Intensity-dependent Rabi model: can a converged truncation be trusted?

A doublet (σz = ±1, σ₊ = σ₋† = |↑⟩⟨↓|) couples to an untruncated oscillator a. In units of a's quantum,
H = a†a + 4σz + 0.51(a√(a†a) + √(a†a)a†)(σ₊ + σ₋).
Among the states that H connects to |0,↓⟩ (no quanta), the lowest level seems to settle when a few are kept. Is that plateau the sector's ground energy?

Bounds are rounded outwards (lower ones down, upper ones up).

a√(a†a)σ₊ annihilates |0,↓⟩, and √(a†a)a†σ₊ and √(a†a)a†σ₋ alternately generate |0,↓⟩, |1,↑⟩, |2,↓⟩, |3,↑⟩, |4,↓⟩, …. In this chain d(n) = ⟨n|H|n⟩ and β(n) = ⟨n−1|H|n⟩², counting sites from 0.
|2j,↓⟩: d(2j) = 2j − 4, β(2j) = 0.2601(2j)².
|2j+1,↑⟩: d(2j+1) = (2j+1) + 4 = 2j + 5, β(2j+1) = 0.2601(2j+1)².
Thus d = −4, 5, −2, 7, 0, 9, 2, 11, … and β = 0, 0.2601, 1.0404, 2.3409, 4.1616, 6.5025, 9.3636, 12.7449, ….

Cut after sites 1, 2, 3, 4, 6 and 8, the chain gives the upper bounds −4.02880779, −4.03053477, −4.03074962, −4.03077488, −4.03077959 and −4.03077974.

Further along, a flat wave of alternating sign has about this energy:
n | (d(n) + d(n+1))/2 | β(n+1) | β(n+2) | mean d minus both √β
4 | 4.5 | 6.5025 | 9.3636 | −1.11
20 | 20.5 | 114.7041 | 125.8884 | −1.43
100 | 100.5 | 2653.2801 | 2706.0804 | −3.03
400 | 400.5 | 41824.3401 | 42033.2004 | −9.03
2000 | 2000.5 | 1041440.6601 | 1042481.8404 | −41.0

Far out, d grows as 2j and √β as 1.02j. Put the amplitudes 1, −1, … on the 100 sites from n = 2j, which have 99 links between them. The energy is (Σd − 2Σ√β)/100:
j | Σd | Σ√β ≥ | energy ≤
50 | 14950 | 7573.5 | −1.9
250 | 54950 | 27769.5 | −5.8
500 | 104950 | 53014.5 | −10.7
1000 | 204950 | 103504.5 | −20.5
5000 | 1004950 | 507424.5 | −98.9
Its leading term is (2 − 198·1.02/100)j ≈ −0.0196j, which tends to −∞. So H has no lower bound in this sector, and −4.03077974 is not a ground-state energy.

Longer cuts give −4.03077974 after site 180, −5.65 after site 300 and −11 after site 600.